A lower bound worked in full for AlF₂⁺ with F1–Al–F2 at 90°, (4e, 3o)

The model geometry is linear, with these bond lengths in Å: each Al–F 1.61. From there the angle F1–Al–F2 is set to 90°. H is the Coulomb Hamiltonian of 4 electrons in the 3 natural orbitals of a ¹A₁ CASSCF/def2-SVP solution, with 13 inner orbitals (7 a₁, 1 b₁, 5 b₂) kept full.

Orbitals (C2v labels; main atomic weights; outer means beyond the valence shells):
1 (b₁): π(Al–F); F 2p 92%
2 (a₂): nonbonding π; F 2p 99%
3 (b₁): partly outer F p

With E_pq = Σ_σ a†_pσ a_qσ, and leaving out the constant energy of the nuclei and inner orbitals, H = Σ h_pq E_pq + ½ Σ (pq|rs)(E_pq E_rs − δ_qr E_ps). The integrals below, rounded to whole millihartrees (mEh), define this finite model, whose lower bounds say nothing about the continuum. Those not related to them by permutation symmetry are zero.
h₁₁ = −2156, h₂₂ = −2159, h₃₃ = −1013, h₁₃ = −240
(11|11) = 517, (22|22) = 553, (33|33) = 430, (11|22) = 533, (11|33) = 455, (22|33) = 464
(12|12) = 302, (13|13) = 94, (23|23) = 102
(11|13) = 116, (12|23) = 143, (13|22) = 130, (13|33) = 83

Enclose its lowest singlet energy E by a trial state and a certificate short enough to check.

Energy bounds are rounded outwards (lower ones down, upper ones up), and floors on eigenvalues are rounded down. Gaps come from the printed energies.

The determinant Φ with occupations |220⟩ has E₀ = 2h₁₁ + 2h₂₂ + (11|11) + (22|22) + 4(11|22) − 2(12|12) = −6032. These orthogonal functions have its spin:
E₃₂²Φ/2, with coupling to Φ (23|23) = 102, lies −2h₂₂ + 2h₃₃ − (22|22) + (33|33) − 4(11|22) + 4(11|33) + 2(12|12) − 2(13|13) = 2273 above it
E₃₁²Φ/2, with coupling to Φ (13|13) = 94, lies −2h₁₁ + 2h₃₃ − (11|11) + (33|33) − 4(11|22) + 4(22|33) + 2(12|12) − 2(23|23) = 2323 above it
On Φ and these, H − E₀ has the lower triangle [0; 102, 2273; 94, 302, 2323]. The coefficients 1, −0.04, −0.04 give E ≤ −6032 − 7.36/1.0032 ≤ −6039.33. Full CI, which is numerically exact, gives E ≤ −6039.391, so the correlation energy E₀ − E is 7.391 mEh.

On 4 electrons, H is a sum over pairs of K = (h + h′)/3 + v, where h and h′ act on the pair's two electrons and v is their repulsion. A singlet has on average 3 singlet and 3 triplet pairs. Each costs at least K's lowest eigenvalue for its spin (the D condition). The normalized pair 11 has 2×(−2156)/3 + 517 = −920.3, and 12 has (−2156 − 2159)/3 + 533 ± 302. Here are K's blocks, as rounded lower triangles, each with a floor on its eigenvalues that was proved by exact elimination.
Singlet 11, 13, 22, 33: [−920.3; 50.9, −507.3; 302.0, 202.2, −886.3; 94.0, 4.2, 102.0, −245.3] ≥ −1221.6
Singlet 12, 23: [−603.3; 193.0, −491.3] ≥ −748.3
Triplet 12, 23: [−1207.3; 93.0, −695.3] ≥ −1223.8
Triplet 13: at least −695.4
So E ≥ −3×1221.6 − 3×1223.8 = −7336.2, a gap of 17546% of the correlation energy.

Holes give the Q condition. The full shell has the Fock elements F₁₁ = −2156 + 517 + 2×533 − 302 + 2×455 − 94 = −59, F₂₂ = −2159 + 553 + 2×533 − 302 + 2×464 − 102 = −16, F₃₃ = −1013 + 430 + 2×455 − 94 + 2×464 − 102 = 1059 and F₁₃ = 76, and the energy tr(h + F) = −4344. Its 2 holes have −F for h and the same repulsion, and form one singlet pair.
Singlet 11, 13, 22, 33: [635.00; 56.57, −451.00; 302.00, 202.23, 585.00; 94.00, 9.90, 102.00, −1688.00] ≥ −1695.40
Singlet 12, 23: [910.00; 197.00, −477.00] ≥ −504.44
So E ≥ −4344 − 1695.40 = −6039.40, which is exact but for rounding, since any state of one pair is allowed.